A wire with six sharp bends

A hard-walled strip of width 1 has mitred corners. Its centre line comes from infinity, turns 135° left at A, runs 4, turns 60° right at B, runs 3, turns 60° left at C, runs 1.5, turns 30° right at D, runs 1.5, turns 60° left at E, runs 1, turns 90° right at F, and goes on for ever. Bound the eigenvalues λₙ of −∇² below the continuum's edge π².

Bounds are rounded outwards (lower ones down, upper ones up), and the sector's radius is rounded down. Gaps and binding energies come from the printed numbers.

A 45° sector of radius 2.613 fits into the outer corner at A, out to the inner corner. The first zero of J₄ is below 7.589, so λ₁ ≤ (7.589/2.613)² ≤ 8.436, which is already below the edge.

Let the two leads start 1/4 beyond the first and last inner corners. Cut each lead off. A hard wall at the cut raises the levels. A Robin wall with the coefficient κ = √(t − ε), where t is that lead's threshold, can only lower any level that lies below the energy ε. With ε at the edge, finite elements (Lehmann–Goerisch from below, Ritz from above) bracket the count:

lead kept, in widths | Robin levels ≥ | hard levels ≤ | count | time
0 | 6.668, 8.559, 9.653, 9.986 | 7.367, 9.518, 9.746, 10.11 | 3 | 0.7 s
1/2 | 6.917, 8.809, 9.655, 9.985 | 7.043, 9.182, 9.676, 10.03 | 3 | 0.7 s
3/2 | 6.973, 8.938, 9.657, 9.981 | 6.982, 8.994, 9.664, 10.01 | 3 | 0.8 s

Putting ε at each level gives the lower bounds below, and trial tails that decay at the rate κ give the upper ones. Binding is the edge minus the upper bound.

n | κ | lower | upper | binding/edge | gap/binding
1 | 1.7 | 6.9767 | 6.9782 | 29.3% | 0.052%
2 | 0.9506 | 8.9633 | 8.9654 | 9.16% | 0.23%
3 | 0.458 | 9.65966 | 9.65970 | 2.13% | 0.019%

So exactly three levels lie below the edge. By the same method, a lone bend has its lowest level in [9.8597, 9.8599] at 30°, [9.7195, 9.7199] at 60°, [9.1690, 9.1702] at 90° and [6.9769, 6.9784] at 135°. So by the upper bounds λ₁ binds 1.00 times as strongly as the sharpest bend alone. The table gives the trial probabilities (uncertified).

n | AB | BC | CD | DE | EF | both ends
1 | 50.0% | <0.1% | <0.1% | <0.1% | <0.1% | 50.0%
2 | <0.1% | 0.3% | 1.8% | 17.8% | 40.1% | 40.0%
3 | 19.5% | 55.9% | 19.5% | 2.4% | 0.5% | 2.2%